Choosing moments to bound the energy of an acyclic C₁₂H₁₄ non-Kekulé diradical in the Pariser–Parr–Pople model

The molecule is C₁₂H₁₄, with the SMILES [CH2]C=CC(C=CC([CH2])=C)=CC=C. Its 12 carbons, numbered in that order, have one π orbital each, and the 11 bonds are 1–2–…–8, 10–11–12, 4–10 and 7–9. The Hamiltonian is H = −t Σ hᵢⱼ + U Σ nᵢ↑nᵢ↓ + Σ Vᵢⱼ(nᵢ − 1)(nⱼ − 1), where hᵢⱼ = Σσ (c†ᵢσ cⱼσ + h.c.) hops along a bond. Here t = 2.4 eV and U = 11.26 eV. The geometry is idealized as flat, with bonds of 1.4 Å and 120° angles; 1–2–3–4, 2–3–4–5, 10–4–5–6, 3–4–10–11, 4–5–6–7, 5–6–7–9 and 4–10–11–12 are trans. The last sum has each pair of atoms once. At r Å apart, Vᵢⱼ is Ohno's form U/√(1 + (Ur/14.4)²) rounded to 0.01 eV, which at the shortest distances gives 7.59 eV at 1.40 Å, 5.25 eV at 2.425 Å and 4.68 eV at 2.80 Å.

E₀ is the lowest energy of this finite lattice model with 12 π electrons. Which of 11 families of constraints raise a lower bound on it most?

Bounds are rounded outwards (lower ones down, upper ones up). Unless stated otherwise, gaps and percentages come from the printed numbers.

The Hückel levels are ±5.056, ±4.252, ±3.394, ±2.607, ±1.184 and 0 (twice) eV, so 12 free electrons leave an open shell, with two in the two orbitals at 0 eV, at a total of −32.99 eV. With the interaction, the best determinant found, which breaks spin symmetry with |n↑ − n↓| up to 0.71, gives E₀ ≤ −21.880 eV, and a Lanczos vector of spin 0 over 853,776 determinants gives E₀ ≤ −23.255 eV. Their difference, 1.375 eV, serves as the correlation energy.

A ground state makes the matrix ⟨A†B⟩ positive semidefinite for A, B in any list of operators, and has ⟨A†(Σnᵢ − 12)⟩ = 0, so the least ⟨H⟩ under these conditions is a lower bound. The first list has 1, cᵢσ, nᵢ, nᵢ↑nᵢ↓, cᵢ↑cᵢ↓, the spins Sᵢ and their adjoints. Averaging over spin rotations and particle–hole conjugation leaves 312 unknown moments, and the bound is −32.986 eV, which up to rounding is no better than dropping the interaction. No state has the optimal moments found. They make atom 7 empty, single and double with probabilities p₀ = 0.000, p₁ = 1.000 and p₂ = 0.000, for which Cauchy–Schwarz limits √(⟨h₆₇⟩² + ⟨h₇₈⟩² + ⟨h₇₉⟩²) to √(8p₁)(√p₀ + √p₂) = 0.00, yet they have √(0.812² + 1.289² + 1.289²) = 2.00.

At atom 4 the equations of motion are
  [c₄↑, H] = −2.4c₃↑ − 2.4c₅↑ − 2.4c₁₀↑ + 11.26n₄↓c₄↑ + φc₄↑,
  [n₄↓c₄↑, H] = 11.26n₄↓c₄↑ + φn₄↓c₄↑ − 2.4(n₄↓c₃↑ − S⁻₄c₃↓ + c†₃↓c₄↑c₄↓) − 2.4(n₄↓c₅↑ − S⁻₄c₅↓ + c†₅↓c₄↑c₄↓) − 2.4(n₄↓c₁₀↑ − S⁻₄c₁₀↓ + c†₁₀↓c₄↑c₄↓),
where φ = 7.59(n₃ − 1) + 7.59(n₅ − 1) + 7.59(n₁₀ − 1) + 5.25(n₂ − 1) + … is the potential of the other atoms.
They suggest some of these 11 candidates, each taken together with adjoints, spin-rotated images and i ↔ j:
- Hubbard operators: nᵢ↓cᵢ↑ on the 12 atoms
- bond hops: c†ᵢσ cⱼσ′ on the 11 bonds
- bond pairs: cᵢσ cⱼσ′ on the 11 bonds
- spin-dressed electrons: Sᶻᵢcⱼ↑ + S⁻ᵢcⱼ↓ on the 11 bonds
- charge-dressed electrons: nᵢcⱼ↑ on the 11 bonds
- pair-dressed holes: c†ⱼ↓cᵢ↑cᵢ↓ on the 11 bonds
- spin-dressed Hubbard operators: Sᶻᵢ(nⱼ↓ − ½)cⱼ↑ + S⁻ᵢ(nⱼ↑ − ½)cⱼ↓ on the 11 bonds
- distant spin dressings: Sᶻᵢcₖ↑ + S⁻ᵢcₖ↓ on the 12 pairs i, k two bonds apart
- distant hops: c†ᵢσ cₖσ′ on the 12 pairs i, k two bonds apart
- three-site density matrices: ρ ⪰ 0 on the 12 connected triples
- stationarity conditions: ⟨[H, A†B]⟩ = 0, true of any eigenstate, for A and B of the form cᵢ↑ or nᵢ↓cᵢ↑

Each round tries every candidate left. The table gives the share of the remaining gap that it closes, and the best is kept. A row ends when its family is kept. We stop after six rounds. Figures for sets whose bounds aren't printed use unrounded values.

candidate | round 1 | round 2 | round 3 | round 4 | round 5 | round 6
Hubbard operators | 52% | 4% | 5% | 5% | 9% | 13%
bond hops | 84%
bond pairs | 31% | 14% | 4% | 1% | 2% | 1%
spin-dressed electrons | 0% | 21% | 16% | 31%
charge-dressed electrons | 44% | 11% | <0.1% | 0% | 12% | 9%
pair-dressed holes | 31% | 5% | 1% | 0% | 15%
spin-dressed Hubbard operators | 0% | 0% | 0% | 0% | 5% | 4%
distant spin dressings | 0% | 1% | 3% | 4% | 9% | 11%
distant hops | 0% | 39%
three-site density matrices | 60% | 30% | 16%
stationarity conditions | 0% | 0% | 3% | 6% | 3% | 2%

round | added | moments | largest block | seconds for the kept set | E₀ ≥ | gap/correlation energy
1 | bond hops | 630 | 24 | 0.2 | −24.846 | 116%
2 | distant hops | 1083 | 36 | 0.6 | −24.223 | 70%
3 | three-site density matrices | 1442 | 36 | 1.5 | −24.069 | 59%
4 | spin-dressed electrons | 1592 | 36 | 1.7 | −23.815 | 41%
5 | pair-dressed holes | 1936 | 56 | 2.5 | −23.730 | 35%
6 | Hubbard operators | 2169 | 68 | 3.2 | −23.669 | 30%

The distant hops work together with the bond hops: they raise the bound by under 0.001 eV in round 1, but by 0.623 eV in round 2. Once the bond hops are in, the gain from three-site density matrices falls from 5.791 eV to 0.482 eV. Leaving one family out of the final set multiplies its gap by 4.3 (bond hops), 1.14 (distant hops), 1.19 (three-site density matrices), 1.81 (spin-dressed electrons), 1.23 (pair-dressed holes) and 1.15 (Hubbard operators).

Here are some uncertified moments of the optima found, beside the trial state's. Some spin correlations are left out.

moment | round 1 | round 2 | round 6 | trial state
⟨n₁↑n₁↓⟩ | 0.134 | 0.135 | 0.134 | 0.139
⟨n₂↑n₂↓⟩ | 0.182 | 0.175 | 0.182 | 0.187
⟨n₃↑n₃↓⟩ | 0.164 | 0.142 | 0.159 | 0.162
⟨n₄↑n₄↓⟩ | 0.195 | 0.181 | 0.194 | 0.199
⟨n₅↑n₅↓⟩ | 0.175 | 0.165 | 0.177 | 0.180
⟨h₁₂⟩ | 1.516 | 1.514 | 1.488 | 1.546
⟨h₂₃⟩ | 1.102 | 1.068 | 1.067 | 1.003
⟨h₃₄⟩ | 1.183 | 1.138 | 1.125 | 1.130
⟨h₄₅⟩ | 0.958 | 0.894 | 0.837 | 0.784
⟨h₄,₁₀⟩ | 1.179 | 1.131 | 1.118 | 1.117
⟨S₁·S₂⟩ | – | – | −0.353 | −0.372
⟨S₂·S₃⟩ | – | – | −0.205 | −0.171
⟨S₃·S₄⟩ | – | – | −0.224 | −0.211
⟨S₄·S₅⟩ | – | – | −0.122 | −0.100

The mean occupations per one-electron orbital, each rounded on its own, are:

level | round 1 | round 2 | round 6 | trial state
−5.056 | 1.983 | 1.933 | 1.973 | 1.970
−4.252 | 1.994 | 1.948 | 1.959 | 1.954
−3.394 | 1.975 | 1.978 | 1.942 | 1.938
−2.607 | 1.972 | 1.956 | 1.914 | 1.908
−1.184 | 1.950 | 1.915 | 1.804 | 1.797
0.000 | 1.000 | 1.000 | 1.000 | 1.000
1.184 | 0.050 | 0.086 | 0.196 | 0.203
2.607 | 0.027 | 0.044 | 0.086 | 0.092
3.394 | 0.025 | 0.023 | 0.058 | 0.062
4.252 | 0.006 | 0.052 | 0.041 | 0.046
5.056 | 0.017 | 0.067 | 0.027 | 0.030

With the multipliers checked in interval arithmetic, the families kept give −23.669 ≤ E₀ ≤ −23.255 eV. For the plain Hubbard model on the same graph, in units of t, here is the bracket with the first list and Hubbard operators, and the share of it that one more family closes.

model | Hubbard, U = 1t | Hubbard, U = 2t | Hubbard, U = 4t
E₀ ≤ | −11.182 | −9.110 | −6.254
E₀ ≥ | −11.529 | −9.809 | −7.380
bond hops | 1% | 9% | 14%
bond pairs | 0% | 0% | 0%
spin-dressed electrons | 59% | 58% | 57%
charge-dressed electrons | 14% | 17% | 20%
pair-dressed holes | 11% | 9% | 8%
spin-dressed Hubbard operators | 14% | 19% | 30%
distant spin dressings | 54% | 46% | 34%
distant hops | 0% | 0% | 0%
three-site density matrices | 34% | 35% | 40%
stationarity conditions | 0% | 0% | 0%